The saturation field of a spin-½ Heisenberg strip with two sites, one pentagon and one hexagon per cell

Each cell n ∈ ℤ has spins aₙ and bₙ of length ½ (ħ = 1), and

H = H₀ − h Sᶻ_total, with H₀ = Σₙ [−aₙ·bₙ − bₙ·aₙ₊₁ + aₙ·aₙ₊₂].

Bracket h_sat, the least h at which the polarized state is a ground state.

Bounds are rounded outwards (lower ones down, upper ones up), but values after ≈ are rounded to the nearest. Excesses come from the printed numbers, and the one after “up to” is rounded up.

The polarized state has ⟨H₀⟩ = −2 × 1/4 + 1/4 = −0.25 per cell. A magnon (one spin lowered by a step) of momentum k costs an eigenvalue of h + T, where the Hermitian matrix T has

T_aa = cos 2k, T_bb = 1, T_ab = −0.5 (1 + e^(−ik)).

With u = cos k, det(h + T) = h² + 2u²h + 2u² − 0.5u − 1.5. This is h(h + 2) at k = 0 and (h + 1)² at k = π. Over all k, the largest root in h occurs at k ≈ 0.482π. Below it a magnon lowers the energy, so h_sat ≥ h₁ ≈ 1.23045.

For each spin let ν = ½ − Sᶻ and β = S⁺. Then, summing the quadratic form over sites, H = const + β†(h + T)β + V, with

V = Σₙ [−ν(aₙ)ν(bₙ) − ν(bₙ)ν(aₙ₊₁) + ν(aₙ)ν(aₙ₊₂)].

Magnons attract through ν(aₙ)ν(bₙ) and ν(bₙ)ν(aₙ₊₁), so h₁ might not suffice.

N magnons that change H₀ by E prove h_sat ≥ −E/N. Each row below limits the span from the first magnon to the last, in sites ordered a₁, b₁, a₂, …, which cramps the larger N.

N | greatest span | states | momentum | mean span | h_sat ≥ | above h₁?
2 | 48 | 96 | π | 12.2 | 1.2255 | no
3 | 24 | 552 | 0.53π | 15.0 | 1.1436 | no
4 | 16 | 1120 | 0 | 12.2 | 0.9536 | no
5 | 12 | 990 | 0.34π | 9.8 | 0.6622 | no
6 | 12 | 1584 | 0.79π | 10.2 | 0.5732 | no

From above, H is the sum of the translates of

K = −(1/2) (a₁·b₁ + a₂·b₂ + b₁·a₂ + b₂·a₃) + a₁·a₃ − h[(1/3) (aᶻ₁ + aᶻ₂ + aᶻ₃) + (1/2) (bᶻ₁ + bᶻ₂)],

whose polarized state lies below all its states with 1, 2, 3 and 4 magnons beyond h ≈ 2.362, 1.035, 0.657 and 0.481 respectively (no larger number needs more than the highest of these), so h_sat ≤ 2.362. Longer runs of sites, and added terms that cancel between translates, give these upper bounds:

best cluster tried of each length | equal shares | best terms added | excess over 1.2304 | time
a₁…a₃ | 2.362 | 1.272 | 3.4% | 0.07 s
a₁…b₃ | 2.311 | 1.268 | 3.1% | 0.09 s
b₁…b₄ | 2.210 | 1.266 | 2.9% | 0.1 s
a₁…b₄ | 1.401 | 1.266 | 2.9% | 0.3 s
a₁…a₅ | 1.679 | 1.254 | 1.9% | 2 s

So 1.2304 ≤ h_sat ≤ 1.254, which leaves open an excess of up to 2.0% over h₁. The upper bound comes from the row a₁…a₅, by a separate certificate that is not printed.

With coupling g on aₙ·aₙ₊₂:

g | h₁ | reached at | best upper bound on a₁…b₄
0.25 | 0.0739 | k ≈ 0.346π | 0.0791
0.5 | 0.3916 | k ≈ 0.443π | 0.4355
1.5 | 2.1603 | k ≈ 0.492π | 2.1816
2 | 3.1222 | k ≈ 0.495π | 3.1357
3 | 5.0825 | k ≈ 0.498π | 5.0890